Onsager's bound for 64 ions in an anisotropic harmonic trap

64 classical point ions move in three dimensions: 50 of kind A (charge q = 1), 12 of kind B (charge q = 4) and 2 of kind C (charge q = 13). A pair at distance r has the energy qq′/r, and the trap gives each particle q(x² + 9y² + 9z²)/2. Enclose the lowest energy E₀.

Bounds are rounded outwards (lower ones down, upper ones up), and the balanced spring constants down. Gaps come from the printed bounds.

Onsager's idea is to smear each charge over a ball of radius a. By Newton's theorem that can only lower the repulsions, and it adds the self-energy 3q²/(5a). The result is a charged fluid, whose energy is convex in its density, so it can't lie below the fluid's equilibrium.

The fluid. A uniform ellipsoid with charge Q = 124 cancels the trap if its semi-axes have the product 3Q/19 = 372/19 and its depolarizing factors are 1/19, 9/19 and 9/19. The semi-axes X, Y, Z = 8.10742, 1.55401, 1.55401 balance spring constants of 0.99999, 8.99997, 8.99997, just below the true ones, which keeps the bound valid. Its energy is 0.9Q² R_F(X², Y², Z²) = 13838.4 × 0.29354618 ≈ 4062.209, with Carlson's elliptic integral.

Smearing also raises a particle's trap energy by (19/10)qa². The two costs are least at a³ = (3/19)q, when the ball has the fluid's density, and then total 0.9q²/a. The table uses the unrounded a.
kind | a | cost each | cost in all
A | 0.5405 | 1.66515 | 83.258
B | 0.858 | 16.78366 | 201.404
C | 1.2709 | 119.68109 | 239.362
Subtracting 524.024 gives E₀ ≥ 3538.18.

The best of 300 numerical descents gives 3538.18 ≤ E₀ ≤ 3543.33. Smearing adds 18.39 to each of its second moments Σqx², which the table compares with the fluid's.
axis | fluid's edge | farthest particle | fluid's moment | crystal's | smeared crystal's
x | 8.11 | 6.98 | 1630 | 1607 | 1625
y | 1.55 | 1.26 | 59.89 | 41.76 | 60.15
z | 1.55 | 1.23 | 59.89 | 42.12 | 60.51

Overlapping balls account for 12.0% of the gap (uncertified, from unrounded values): 76 AA pairs within 1.08, the closest at 0.82 (1.6%); 81 AB pairs within 1.40, the closest at 1.14 (5.1%); 19 AC pairs within 1.81, the closest at 1.51 (2.9%); 11 BB pairs within 1.72, the closest at 1.49 (0.7%) and 6 BC pairs within 2.13, the closest at 1.76 (1.7%). The rest is the smeared crystal's energy above the fluid's. Relative to the correlation energy, 518.9, by which the crystal undercuts the 4062.209 of the fluid, the gap is 0.99%. Other shapes, each at its best size, do no better:
smearing | lower bound | gap
hollow spheres | 3512.0 | 6.0%
Gaussian clouds | 3520.4 | 4.4%
balls of one radius, 0.904 | 3484.7 | 11%

By the virial theorem the trap holds a third of E₀, so in any ground state its energy is between 1179.39 and 1181.11.